Weighted cluster bounds for the spinless t–V model on the triangular necklace at n = 7/9

Spinless fermions move on an infinite one-dimensional lattice with sites A, B and C in each cell. Each cell's bonds, with the far end's cell offset in brackets, are of three types:
  α (in triangles): A–B, A–C, with t = 1, V = 4
  β (in triangles): B–C, with t = 1, V = 4
  γ (backbone): A–A(1), with t = 0.5, V = 2
Coordination numbers are 4 for A, and 2 for B and C.

  H = Σ_bonds [−t T_ij + V n_i n_j],

with T_ij = c†_i c_j + h.c. and n_i = c†_i c_i. There are n = 7/9 fermions per site, or 7/3 per cell, and e is the ground-state energy per site. How well do clusters of 2 to 14 sites bound e from below?

Bounds are rounded outwards (lower ones down, upper ones up), and levels are rounded down unless marked “about”; a tiny safety margin can shift even round values. Unless stated otherwise, gaps and percentages come from the printed numbers.

Single bonds. Sharing each site's terms equally among its bonds writes H − μ Σ n_i, with μ = 10, as a sum of two-site operators h.
  α, 2 per cell (1 = A, 2 = B): h = −T_12 + 4 n_1 n_2 − 2.5 n_1 − 5 n_2. With N = 0 to 2 fermions the lowest levels are 0, −3.75 − 0.25√41 ≥ −5.3508 and −3.5.
  β, 1 per cell (1 = B, 2 = C): h = −T_12 + 4 n_1 n_2 − 5(n_1 + n_2). The levels are 0, −6 and −6.
  γ, 1 per cell (1 = A, 2 = A): h = −0.5 T_12 + 2 n_1 n_2 − 2.5(n_1 + n_2). The levels are 0, −3 and −3.
A cell has ⟨Σ n_i⟩ = 7/3, so e ≥ [2 × (−5.3508) − 6 − 3 + 10 × 7/3]/3 ≥ 1.2105.

Upper bounds come from trial states. Uncorrelated sites, filled at random, have energy 686/243. A Hartree–Fock state in a tripled cell (densities that differ by up to 0.25 on equivalent sites) gives e ≤ 2.03293. Matrix-product states of bond dimension 16, 40 and 100 give e ≤ 2.02227, 2.02220 and 2.02219. A gap is the distance from a lower bound to 2.02219, relative to the energy 686/243 − 2.02219 ≈ 0.80086 gained over the uncorrelated sites.

Anderson's clusters. Averaging a ground state over the lattice's symmetries keeps its energy and gives equivalent terms equal means. The equivalent sites are B ~ C. So if a cluster operator h has the same total coefficient, for each type of term, as one cell of H − μ Σ n_i, then 3e − (7/3)μ = ⟨h⟩, which is at least the lowest level λ of h over all sectors of particle number. Each bound has its own best μ, and a cluster's means refer to a mixture of the lowest states of h with the right density. Several clusters (I, II, …) may share h, and then their λ add. In equal sharing, each of them counts once for every symmetric copy that it has per cell. The table gives the lower bound on e when each total is shared equally, and when the shares are optimized. Sites are named by position, so B1 is site B of cell 1.
row | sites | shape | bonds | largest sector | equal weights | optimized | gap | seconds
(a) | A0 B0 C0; A0 B0 A1 | triangle; path | 2α 1β; 1α 1γ | 3 | 0.65233 | 1.89365 | 16% | 0.1
(b) | A0 B0 C0 A1 | triangle, one dangling site | 2α 1β 1γ | 6 | 0.93085 | 1.94363 | 9.8% | <0.1
(c) | A0 B0 C0 A1 B1 | triangle, two dangling sites | 3α 1β 1γ | 10 | 1.66396 | 1.95628 | 8.2% | <0.1
(d) | A0 A1 B1 C1 A2 | triangle, two dangling sites | 2α 1β 2γ | 10 | 0.67204 | 1.98063 | 5.2% | <0.1
(e) | A0 B0 C0 A1 B1 C1 | two triangles | 4α 2β 1γ | 20 | 1.97394 | 1.97394 | 6.0% | <0.1
(f) | A0 B0 C0 A1 B1 C1 A2 | two triangles, one dangling site | 4α 2β 2γ | 35 | 1.22347 | 1.99191 | 3.8% | 0.2
(g) | A0 B0 C0 A1 B1 C1 A2 B2 | two triangles, two dangling sites | 5α 2β 2γ | 70 | 1.70680 | 1.99334 | 3.6% | 0.2
(h) | A0 A1 B1 C1 A2 B2 C2 A3 | two triangles, two dangling sites | 4α 2β 3γ | 70 | 0.92385 | 2.00378 | 2.3% | 0.1
(i) | A0 B0 C0 A1 B1 C1 A2 B2 C2 | three triangles | 6α 3β 2γ | 126 | 1.98566 | 1.99517 | 3.4% | 0.1
(j) | A0 B0 C0 A1 B1 C1 A2 B2 C2 A3 | three triangles, one dangling site | 6α 3β 3γ | 252 | 1.49010 | 2.00784 | 1.8% | 0.5
(k) | A0 B0 C0 A1 B1 C1 A2 B2 C2 A3 B3 C3 | four triangles | 8α 4β 3γ | 924 | 2.00343 | 2.01037 | 1.5% | 0.8
(l) | A0 B0 C0 A1 B1 C1 A2 B2 C2 A3 B3 C3 A4 B4 | four triangles, two dangling sites | 9α 4β 4γ | 3432 | 1.83953 | 2.01329 | 1.1% | 4
(m) | A0 A1 B1 C1 A2 B2 C2 A3 B3 C3 A4 B4 C4 A5 | four triangles, two dangling sites | 8α 4β 5γ | 3432 | 1.22086 | 2.01392 | 1.0% | 3
With equal weights (d), (f), (g), (h), (j), (l) and (m) each lose to some smaller cluster. Optimized, (h) with 8 sites beats every equal-weight row.

Number the sites as listed, from 1. Row (a) has bonds α 12 13, β 23 in I and α 12, γ 13 in II. Its optimized weights, at μ = 8.99, round to
  h on I = −1.35(T_12 + T_13)/2 − T_23 − 0.61(n_1 n_2 + n_1 n_3)/2 + 4 n_2 n_3 + 0.15 n_1 − 9.39(n_2 + n_3)/2.
  h on II = −0.65 T_12 − 0.5 T_13 + 8.61 n_1 n_2 + 2 n_1 n_3 − 8.94 n_1 − 0.2 n_3 − 8.59 n_2.
With 0, 1, 2, … fermions the lowest levels are about 0.00, −5.847, −5.850, −5.850 on I; 0.00, −9.455, −9.447, −7.12 on II. The proved minima give e ≥ [−5.85001 − 9.45529 + 8.99 × 7/3]/3 ≥ 1.89045. A separate certificate, not shown, has less rounded coefficients, and its own minima over all particle numbers give 1.89365.

Row (c) has bonds α 12 13 45, β 23, γ 14. Its optimized weights, at μ = 8.57, round to
  h = −1.73(T_12 + T_13)/2 − 0.27 T_45 − T_23 − 0.5 T_14 + 5.11(n_1 n_2 + n_1 n_3)/2 + 2.89 n_4 n_5 + 4 n_2 n_3 + 2 n_1 n_4 − 5.54 n_1 − 3.03 n_4 − 14.25(n_2 + n_3)/2 − 2.89 n_5.
The levels are about 0.00, −8.62, −11.92, −14.127, −14.128, −11.71. The proved minimum gives e ≥ [−14.12843 + 8.57 × 7/3]/3 ≥ 1.95607. A separate certificate with less rounded coefficients gives 1.95628.

Row (d) has bonds α 23 24, β 34, γ 12 25. Its optimized weights, at μ = 9.34, round to
  h = −2(T_23 + T_24)/2 − T_34 − 0.5(T_12 + T_25)/2 + 8(n_2 n_3 + n_2 n_4)/2 + 4 n_3 n_4 + 2(n_1 n_2 + n_2 n_5)/2 − 0.58(n_1 + n_5)/2 − 8.76 n_2 − 18.68(n_3 + n_4)/2.
The levels are about 0.00, −11.17, −15.51, −15.852, −15.851, −14.02. The proved minimum gives e ≥ [−15.85153 + 9.34 × 7/3]/3 ≥ 1.98060. A separate certificate with less rounded coefficients gives 1.98063.

Row (h) has bonds α 23 24 56 57, β 34 67, γ 12 25 58. In its certificate, at μ = 9.18, h is the sum over rows of the coefficient times the average of the operators.
operators | equal share | mean at equal shares (uncertified) | optimized coefficient, rounded
T_ij on γ bonds, total −0.5:
  T_12, T_58 | 2/3 | 0.08 | −0.19
  T_25 | 1/3 | 0.01 | −0.31
n_i n_j on γ bonds, total 2:
  n_1 n_2, n_5 n_8 | 2/3 | 0.07 | 1.04
  n_2 n_5 | 1/3 | 0.004 | 0.96
n_i on A, total −9.18:
  n_1, n_8 | 1/2 | 1.00 | −0.26
  n_2, n_5 | 1/2 | 0.07 | −8.92
The terms that leave no choice add −2(T_23 + T_24 + T_56 + T_57)/4 − (T_34 + T_67)/2 + 8(n_2 n_3 + n_2 n_4 + n_5 n_6 + n_5 n_7)/4 + 4(n_3 n_4 + n_6 n_7)/2 − 18.36(n_3 + n_4 + n_6 + n_7)/4.
The levels are about 0.00, −5.66, −11.05, −13.19, −15.23, −15.411, −15.406, −15.07, −13.54. The proved minimum gives e ≥ [−15.41114 + 9.18 × 7/3]/3 ≥ 2.00295. A separate certificate with less rounded coefficients gives 2.00378. Equal weights let ⟨n_1⟩ exceed ⟨n_2⟩ by 0.93, and the optimum brings both to about 0.42.

Reweighting (h) gains 1.07993, or 98% of its gap at equal weights. By the unrounded bounds of separate runs, reweighting only n_i gives 99% of that gain, only n_i n_j gives 5% and only T_ij gives under 1%. Reweighting all but n_i gives 6%, all but n_i n_j gives over 99% and all but T_ij gives over 99%.

The gap 0.01841 of (h) splits among the terms of H by the difference of their uncertified means:
term | coefficient per site | mean in the bound | in the best trial state | part of the gap
T_ij on α bonds | −2/3 | 0.3092 | 0.2986 | 0.0071
T_ij on β bonds | −1/3 | −0.0866 | −0.0822 | −0.0015
T_ij on γ bonds | −1/6 | 0.5297 | 0.4735 | 0.0094
n_i n_j on α bonds | 8/3 | 0.3768 | 0.3746 | −0.0059
n_i n_j on β bonds | 4/3 | 0.9134 | 0.9178 | 0.0059
n_i n_j on γ bonds | 2/3 | 0.0702 | 0.0753 | 0.0034

Result: 2.01392 ≤ e ≤ 2.02219, a gap of 1.0%. The lower bound comes from row (m), by a separate certificate that is not shown. The best mean-field energy found, 2.03293, is too high by 0.01074 to 0.01901.